Free energy of the spin-½ XY antiferromagnet in a field on the bilayer trellis lattice with two types of bond at T = 4

The infinite bilayer trellis lattice has sites A, B, C and D in each cell (x,y). With a bare letter meaning cell 0, the bonds of type 1 are the translates of A–A(1,0), A–C, A–C(−1,0), A–C(0,−1), B–B(1,0), B–D, B–D(−1,0), B–D(0,−1), C–C(1,0) and D–D(1,0); those of type 2 are the translates of A–B and C–D. Each site has Pauli matrices X, Y, Z, and H is the sum of XᵢXⱼ + YᵢYⱼ over bonds of type 1, (1/2) XᵢXⱼ + (1/2) YᵢYⱼ over bonds of type 2 and −Zᵢ over sites. Bound f = −T ln tr e^(−H/T) per site.

Bounds are rounded outwards (lower ones down, upper ones up). Gaps and their scale Δ come from the printed numbers, and Δ is rounded up.

Cover the lattice with copies of a tile of N sites. The product of their Gibbs states gives Nf ≤ −T ln tr e^(−H_tile/T) + ⟨cut bonds⟩ (Gibbs–Bogoliubov).

The tile 1 = A, 2 = B, 3 = C, 4 = D has these levels, with Sᶻ = ΣZᵢ/2.
Sᶻ = 0: on ↑↑↓↓, ↑↓↑↓, ↑↓↓↑, ↓↑↑↓, ↓↑↓↑, ↓↓↑↑, [0, 0, 2, 2, 0, 0; 0, 0, 1, 1, 0, 0; 2, 1, 0, 0, 1, 2; 2, 1, 0, 0, 1, 2; 0, 0, 1, 1, 0, 0; 0, 0, 2, 2, 0, 0] gives −2√5, 0 (×4), 2√5
Sᶻ = ±1: on ↑↑↑↓, ↑↑↓↑, ↑↓↑↑, ↓↑↑↑, [0, 1, 2, 0; 1, 0, 0, 2; 2, 0, 0, 1; 0, 2, 1, 0] gives −3, −1, 1, 3
Sᶻ = ±2: 0
These are without the field, which adds −2 Sᶻ.
The trace is e^(5/4) + e^(1.12) + e^(1) + e^(3/4) + 2e^(1/4) + … ≈ 20.9638, and the cut bonds average zero, so f ≤ −3.0427.

These are the bounds from the tiles found to keep the most squared coupling, with times that leave out that search.
N | bonds kept | f ≤ | time
4 | 4 of 12 | −3.0427 | <0.01 s
8 | 14 of 24 | −3.1643 | 0.02 s
12 | 24 of 36 | −3.2064 | 1 s

Now order the sites by y, then x, then letter. Give each a shield, a few earlier sites, and let h be its bonds to earlier sites plus its field. By strong subadditivity, f is at least the mean over sites of ⟨h⟩ − T[S(site and shield) − S(shield)]. Each term alone is at least −T ln λmax(R), where R is e^(−h/T) traced over the site.
A has the earlier neighbours C(−1,0), A(−1,0), C(0,−1), and R has eigenvalues 2.181 (×2), 2.202 (×2), 2.433, 2.499, 3.003, 3.026. Its shield then grows by C(1,−1), D(−1,0).
B has the earlier neighbours A, D(−1,0), B(−1,0), D(0,−1), and R spans 2.095 to 3.349. Its shield then grows by D(1,−1).
C has the earlier neighbours A, C(−1,0), and R has eigenvalues 2.063, 2.305, 2.348, 2.589. Its shield then grows by C(1,−1), B, D(−1,0).
D has the earlier neighbours C, B, D(−1,0), and R has eigenvalues 2.092, 2.097, 2.245, 2.276, 2.336, 2.385, 2.720, 2.733. Its shield then grows by D(1,−1), D(2,−1).
So −ln(3.026 × 3.349 × 2.589 × 2.733) gives f ≥ −4.28. The Markov entropy decomposition instead minimizes that mean over density matrices that agree wherever their images under H's symmetries overlap, with shields grown to k sites. Its gap to the best tiling's f ≤ −3.2064 is given relative to Δ = 0.680, the most that the best lower bound lets f lie below −T ln 2.
k | unknown averages | f ≥ | gap/Δ | time
2 | 144 | −3.5639 | 53% | 0.6 s
3 | 165 | −3.5441 | 50% | 0.3 s
4 | 419 | −3.5005 | 43% | 0.8 s
5 | 1693 | −3.4524 | 36% | 10 s

These are some uncertified averages in the density matrices that attain those bounds.
average | k = 2 | k = 3 | k = 5
⟨XX⟩ on A, A(1,0) | −0.245 | −0.258 | −0.216
⟨XX⟩ on A, C | −0.139 | −0.122 | −0.136
⟨XX⟩ on A, C(0,−1) | −0.305 | −0.296 | −0.257
⟨XX⟩ on A, B | −0.266 | −0.265 | −0.194
⟨Z⟩ on A | 0.183 | 0.185 | 0.191
⟨XX⟩ on C(−1,0), C(0,−1) | 0.168 | 0.013 | 0.045
⟨XX⟩ on A(−1,0), C(0,−1) | 0.408 | 0.478 | 0.143
⟨XX⟩ on A, D(−1,0) | 0.166 | 0.113 | 0.042
⟨XX⟩ on A, B(−1,0) | 0.409 | 0.451 | 0.097

With translations as the only lattice symmetry, k = 3 gives −3.5657. For comparison, the high-temperature series −T ln 2 − (25/8)T⁻¹ + 2T⁻² + (625/192)T⁻³ is no bound. It is set beside the bounds on f here.
T | k = 3 ≥ | tiles ≤ | series
16 | −11.318 | −11.217 | −11.277
8 | −5.976 | −5.787 | −5.898
4 | −3.545 | −3.206 | −3.378
2 | −2.635 | −2.083 | −2.042
1 | −2.444 | −1.671 | 1.437